⁸Be in Elliott's model with spin–orbit coupling and pairing: Casimir bounds

⁸Be is modelled as two protons and two neutrons in the p shell, a finite basis of three oscillator orbitals, outside ⁴He. In MeV,
H = −0.2 Q·Q − 0.5 Σl·s − 0.2 P,
where Q = Σ √(16π/5) r²Y₂ is Elliott's quadrupole operator within the shell (oscillator length 1), Σl·s is the spin–orbit coupling, and P is isovector pairing, which has the eigenvalue 3 on one fully coherent L = S = 0 pair. Bound the ground-state energy E.

Bounds are rounded outwards (lower ones down, upper ones up). Gaps come from the printed numbers.

E is at least the sum of the terms' separate minima, which group theory bounds. Q·Q = 4C − 3L(L + 1) ≤ 4C, with the SU(3) Casimir C = λ² + μ² + λμ + 3λ + 3μ. The orbital symmetry is a Young diagram of 4 boxes, with at most four columns (for the four spin–isospin states). Its greatest C comes from giving its rows to orbitals (n_z, n_x, n_y) in an extreme order, with λ = Σ(n_z − n_x) and μ = Σ(n_x − n_y). For [4],
4·(1,0,0) = (4, 0, 0), so (λ, μ) = (4, 0) and C = 28.
The four diagrams are:
diagram | quanta | (λ, μ) | C | −0.8 C
[4] | (4, 0, 0) | (4, 0) | 28 | −22.4
[3 1] | 3·(1,0,0) + (0,1,0) = (3, 1, 0) | (2, 1) | 16 | −12.8
[2 2] | 2·(1,0,0) + 2·(0,1,0) = (2, 2, 0) | (0, 2) | 10 | −8
[2 1 1] | 2·(1,0,0) + (0,1,0) + (0,0,1) = (2, 1, 1) | (1, 0) | 4 | −3.2

Next, l·s is 1/2 in p3/2 and −1 in p1/2. Filling in that order with protons and with neutrons, Σl·s ≤ 2·[2·(1/2)] = 2. The SO(5) quasi-spin Casimir gives P = (4 − v)(14 − v)/8 + [t(t + 1) − T(T + 1)]/2, when v nucleons of isospin t are unpaired. For T ≥ 0, its greatest values are 7 at (v, t, T) = (0, 0, 0), 4 at (0, 0, 2), 4 at (2, 1, 0), 3 at (2, 1, 1) and 2 at (2, 0, 1). Together, E ≥ −22.4 − 0.5·2 − 0.2·7 = −24.8 MeV.

The density-matrix conditions DQG (⟨O†O⟩ ≥ 0 for O quadratic in the nucleon operators) and T1, T2 (⟨O†O + OO†⟩ ≥ 0 for cubic O) treat the terms together. The caps Q·Q ≤ 112, Σl·s ≤ 2 and P ≤ 7 can be added to them. Gaps to the best upper bound are shares of the quadrupole energy's cap, 22.4 MeV, and the relaxations' means are uncertified.
method | bound | gap | ⟨Q·Q⟩ | ⟨Σl·s⟩ | ⟨P⟩ | time
separate minima | ≥ −24.80 | 5.9% | – | – | – | –
DQG | ≥ −23.87 | 1.7% | 111.71 | 0.24 | 6.99 | 30 ms
DQG, caps | ≥ −23.87 | 1.7% | 111.71 | 0.24 | 6.99 | 30 ms
DQG, T1, T2 | ≥ −23.50 | 0.089% | 111.55 | 0.26 | 5.27 | 70 ms
DQG, T1, T2, caps | ≥ −23.50 | 0.089% | 111.55 | 0.26 | 5.27 | 70 ms
Hartree–Fock | ≤ −18.26 | – | 87.68 | 0.26 | 3.00 | 40 ms
diagonalization | ≤ −23.48 | – | 111.56 | 0.24 | 5.27 | 8 ms

With T1 and T2, the caps add nothing to these digits. In the best trial state, the terms fall short of their caps by 0.2·(112 − 111.56) ≈ 0.09 MeV (Q·Q), 0.5·(2 − 0.24) ≈ 0.88 MeV (Σl·s) and 0.2·(7 − 5.27) ≈ 0.35 MeV (P). In all, −23.50 ≤ E ≤ −23.48 MeV, with the lower bound from the row for DQG, T1 and T2, whose own certificate isn't printed. Any other diagram raises the separate minima by at least 9.6, and E is at most 1.32 above them, so the ground state has weight at least 1 − 1.32/9.6 ≥ 0.86 in [4].